Anisotropic chiral Rabi model with a Kerr term: which of two sectors lies lower

A doublet (σz = ±1, σ₊ = σ₋† = |↑⟩⟨↓|) couples to untruncated oscillators a and b. In units of a's quantum,
H = a†a + b†b + σz + 0.1a†²a² + (aσ₊ + a†σ₋) + 0.8(b†σ₊ + bσ₋).
E₁ is the lowest energy among the states that H connects to |0,0,↑⟩ (no quanta in a, none in b), and E₂ the same for |1,0,↑⟩. Enclose E₂ − E₁.

Bounds, which may include a small safety margin, are rounded outwards (lower ones down, upper ones up), and pivots are rounded down. Gaps come from the printed numbers.

First sector. bσ₋ annihilates |0,0,↑⟩, and a†σ₋ and b†σ₊ alternately generate |0,0,↑⟩, |1,0,↓⟩, |1,1,↑⟩, |2,1,↓⟩, |2,2,↑⟩, …. In this chain d(n) = ⟨n|H|n⟩ and β(n) = ⟨n−1|H|n⟩², counting sites from 0.
|j,j,↑⟩: d(2j) = j + j + 1 + 0.1j(j−1) = 0.1j² + 1.9j + 1, β(2j) = 0.64j.
|j+1,j,↓⟩: d(2j+1) = (j+1) + j − 1 + 0.1j(j+1) = 0.1j² + 2.1j, β(2j+1) = j+1.
Thus d = 1, 0, 3, 2.2, 5.2, 4.6, 7.6, 7.2, … and β = 0, 1, 0.64, 2, 1.28, 3, 1.92, 4, ….

Second sector. bσ₋ annihilates |1,0,↑⟩, and a†σ₋ and b†σ₊ alternately generate |1,0,↑⟩, |2,0,↓⟩, |2,1,↑⟩, |3,1,↓⟩, |3,2,↑⟩, ….
|j+1,j,↑⟩: d(2j) = (j+1) + j + 1 + 0.1j(j+1) = 0.1j² + 2.1j + 2, β(2j) = 0.64j.
|j+2,j,↓⟩: d(2j+1) = (j+2) + j − 1 + 0.1(j+2)(j+1) = 0.1j² + 2.3j + 1.2, β(2j+1) = j+2.
Thus d = 2, 1.2, 4.2, 3.6, 6.6, 6.2, 9.2, 9, … and β = 0, 2, 0.64, 3, 1.28, 4, 1.92, 5, ….

In the first sector, ψ = (28, −50, 13, −6) has Σψ² = 3489 and Σdψ² = 784 + 507 + 79.2 = 1370.2, and the links subtract 2(1400√1 + 650√0.64 + 78√2) ≥ 4060.6, so ⟨H⟩ ≤ (1370.2 − 4060.6)/3489 ≤ −0.771. For any weight q > 0, a link can lower the energy by at most qψ(n)² + (β/q)ψ(n−1)², by a completed square. So H ≥ diag R, with R(n) = d(n) − q(n) − β(n+1)/q(n+1) and q(0) = 0. In the second sector, q(2j) = 2.5j and q(2j+1) = j+2 give
R(2j) = 0.1j² + 2.1j + 2 − 2.5j − 1 = 0.1j² − 0.4j + 1,
R(2j+1) = 0.1j² + 2.3j + 1.2 − (j+2) − 0.256 = 0.1j² + 1.3j − 1.056.
Beyond site 3, R(n) ≥ R(4) = 0.6 ≥ x = 0.003, so there the pivots of H − x, eliminated inwards by p(n) = d(n) − x − β(n+1)/p(n+1), are at least q(n). From q(4) = 5, rounding down:
p(3): 3.597 − 1.28/5 → 3.341
p(2): 4.197 − 3/3.341 → 3.299
p(1): 1.197 − 0.64/3.299 → 1.003
p(0): 1.997 − 2/1.003 → 0.002
All are positive, so E₂ ≥ 0.003 > −0.771 ≥ E₁.

Conversely, for E₂, ψ = (14, −20, 5, −2) has Σψ² = 625 and Σdψ² = 392 + 480 + 105 + 14.4 = 991.4, and the links subtract 2(280√2 + 100√0.64 + 10√3) ≥ 986.6, so ⟨H⟩ ≤ (991.4 − 986.6)/625 ≤ 0.008. For E₁, q(2j) = 2.5j and q(2j+1) = 1.25(j+1) give
R(2j) = 0.1j² + 1.9j + 1 − 2.5j − 0.8 = 0.1j² − 0.6j + 0.2,
R(2j+1) = 0.1j² + 2.1j − 1.25(j+1) − 0.256 = 0.1j² + 0.85j − 1.506.
Beyond site 3, R(n) ≥ R(6) = −0.7 ≥ x = −0.775, and from q(4) = 5:
p(3): 2.975 − 1.28/5 → 2.719
p(2): 3.775 − 2/2.719 → 3.039
p(1): 0.775 − 0.64/3.039 → 0.564
p(0): 1.775 − 1/0.564 → 0.001
Hence 0.774 ≤ E₂ − E₁ ≤ 0.008 + 0.775 = 0.783.

With more digits, and the two gaps' sum relative to the splitting of about 0.778:
last site kept | E₁ | E₂ | both gaps/splitting | decided | time
1 | [−0.81, −0.61] | [−0.04, 0.14] | 0.49 | yes | 6 ms
2 | [−0.778, −0.744] | [−0.001, 0.031] | 0.085 | yes | 7 ms
3 | [−0.7743, −0.7711] | [0.0039, 0.0064] | 0.0073 | yes | 7 ms
4 | [−0.77414, −0.77370] | [0.00422, 0.00457] | 0.0010 | yes | 6 ms
5 | [−0.774006, −0.773989] | [0.0043480, 0.0043579] | 3.5e-5 | yes | 8 ms
So 0.778337 ≤ E₂ − E₁ ≤ 0.778364 from the last row, against 1.2 without the coupling. The last row's upper states have ⟨a†a⟩ ≈ 0.788, ⟨b†b⟩ ≈ 0.0635 and ⟨σz⟩ ≈ −0.449, against ⟨a†a⟩ ≈ 1.69, ⟨b†b⟩ ≈ 0.0476 and ⟨σz⟩ ≈ −0.288 (uncertified).

With the couplings scaled by λ:
λ | E₂ − E₁
0.25 | [1.12, 1.13]
0.5 | [1.00, 1.01]
0.75 | [0.884, 0.885]
1 | [0.778, 0.779]
1.25 | [0.680, 0.681]
1.5 | [0.591, 0.592]
2 | [0.439, 0.440]